Six strictly correlated electrons in a row of three model atoms

On a continuous line, the density ρ is a sum of normalized peaks, with weights 1 for exp(−2|x|), 2 for exp(−|x − 3|) and 3 for exp(−|x − 7|). Pairs at distance d repel with w = 1/d. V is the least mean repulsion of any plan, a joint distribution of the six positions with density ρ.

Bounds on the repulsion are rounded outwards (lower ones down, upper ones up). Gaps come from the printed numbers.

Let N(x) be the mean number to the left of x. For falling, convex w, Seidl's plan is optimal (Colombo, De Pascale and Di Marino): draw t uniformly from (0, 1), and put the electrons where N(x) = t, t + 1, t + 2, t + 3, t + 4 and t + 5. It keeps the count in every interval as steady as whole numbers allow. Here the electrons' territories meet at x = 0.76, 2.97, 4.80, 6.62 and 7.42.

To bound its energy, cut t into K equal slices. Since w is convex, a pair's mean repulsion in a slice is at least w at its mean distance (Jensen), and at most the chord of w there, drawn across all distances that the positions' ranges allow (w at the least, if they are unbounded). For K = 5, with the chords from unrounded positions:
t | ranges of the positions | mean positions | repulsion ≥ | ≤
0 to 0.2 | −∞ to −0.54, 0.76 to 1.48, 2.97 to 3.18, 4.80 to 5.37, 6.62 to 6.80, 7.42 to 7.64 | −1.114, 1.112, 3.076, 5.091, 6.711, 7.525 | 5.44 | 6.04
0.2 to 0.4 | −0.54 to −0.17, 1.48 to 2.08, 3.18 to 3.44, 5.37 to 5.82, 6.80 to 6.94, 7.64 to 7.93 | −0.33, 1.80, 3.31, 5.60, 6.87, 7.78 | 5.75 | 5.99
0.4 to 0.6 | −0.17 to 0.05, 2.08 to 2.47, 3.44 to 3.78, 5.82 to 6.15, 6.94 to 7.08, 7.93 to 8.33 | −0.054, 2.284, 3.602, 5.993, 7.012, 8.117 | 5.83 | 6.05
0.6 to 0.8 | 0.05 to 0.31, 2.47 to 2.75, 3.78 to 4.23, 6.15 to 6.41, 7.08 to 7.24, 8.33 to 9.03 | 0.17, 2.62, 3.99, 6.29, 7.16, 8.64 | 5.69 | 5.93
0.8 to 1 | 0.31 to 0.76, 2.75 to 2.97, 4.23 to 4.80, 6.41 to 6.62, 7.24 to 7.42, 9.03 to ∞ | 0.51, 2.87, 4.50, 6.52, 7.32, 10.03 | 5.27 | 5.91

Averaging over the slices, with the last upper bound standing for V in gap/V:
K | V ≥ | V ≤ | gap/V | time
1 | 5.35 | no bound | – | 0.01 s
2 | 5.52 | 8.00 | 44% | 0.02 s
5 | 5.596 | 5.984 | 6.9% | 0.04 s
20 | 5.619 | 5.654 | 0.62% | 0.1 s
100 | 5.62259 | 5.62552 | 0.052% | 0.8 s
500 | 5.62286 | 5.62321 | 0.0062% | 4 s

The dual certificate is the Kantorovich potential u, whose slope at x is the leftward force from the other electrons when one is at x. With u(−∞) = 0, uncertified and from unrounded positions:
x | ρ | N(x) | the others | u′ | u
−2 | 0.025 | 0.016 | 0.8, 3.0, 4.8, 6.6, 7.4 | 0.21 | 0.93
−1 | 0.15 | 0.086 | 1.1, 3.1, 5.1, 6.7, 7.5 | 0.36 | 1.21
0 | 1.1 | 0.551 | 2.4, 3.7, 6.1, 7.0, 8.2 | 0.31 | 1.57
1 | 0.27 | 1.071 | −1.1, 3.0, 5.0, 6.7, 7.5 | 0.13 | 1.84
2 | 0.40 | 1.369 | −0.2, 3.4, 5.8, 6.9, 7.9 | 0.45 | 2.10
3 | 1.0 | 2.026 | −1.7, 0.8, 4.9, 6.6, 7.4 | 0.15 | 2.57
4 | 0.44 | 2.707 | 0.2, 2.6, 6.3, 7.2, 8.6 | −0.26 | 2.34
5 | 0.34 | 3.068 | −1.1, 1.0, 3.0, 6.7, 7.5 | 0.17 | 2.30
6 | 0.60 | 3.502 | 0.0, 2.3, 3.6, 7.0, 8.1 | 0.92 | 2.79
7 | 1.5 | 4.482 | −0.1, 2.3, 3.6, 6.0, 8.1 | −0.22 | 3.77
8 | 0.56 | 5.441 | −0.1, 2.2, 3.5, 5.9, 7.0 | −1.27 | 2.36
9 | 0.21 | 5.795 | 0.3, 2.7, 4.2, 6.4, 7.2 | −0.55 | 1.52
10 | 0.076 | 5.924 | 0.6, 2.9, 4.6, 6.5, 7.3 | −0.29 | 1.12
11 | 0.028 | 5.972 | 0.7, 2.9, 4.7, 6.6, 7.4 | −0.18 | 0.89
12 | 0.010 | 5.990 | 0.7, 3.0, 4.8, 6.6, 7.4 | −0.12 | 0.74

Moving the peaks, with their shapes fixed (K = 200):
centres | V ≥ | V ≤
0, 1.5, 3.5 | 8.6408 | 8.6423
0, 2.25, 5.25 | 6.7258 | 6.7272
0, 4.5, 10.5 | 4.51844 | 4.51933
0, 6, 14 | 4.00846 | 4.00925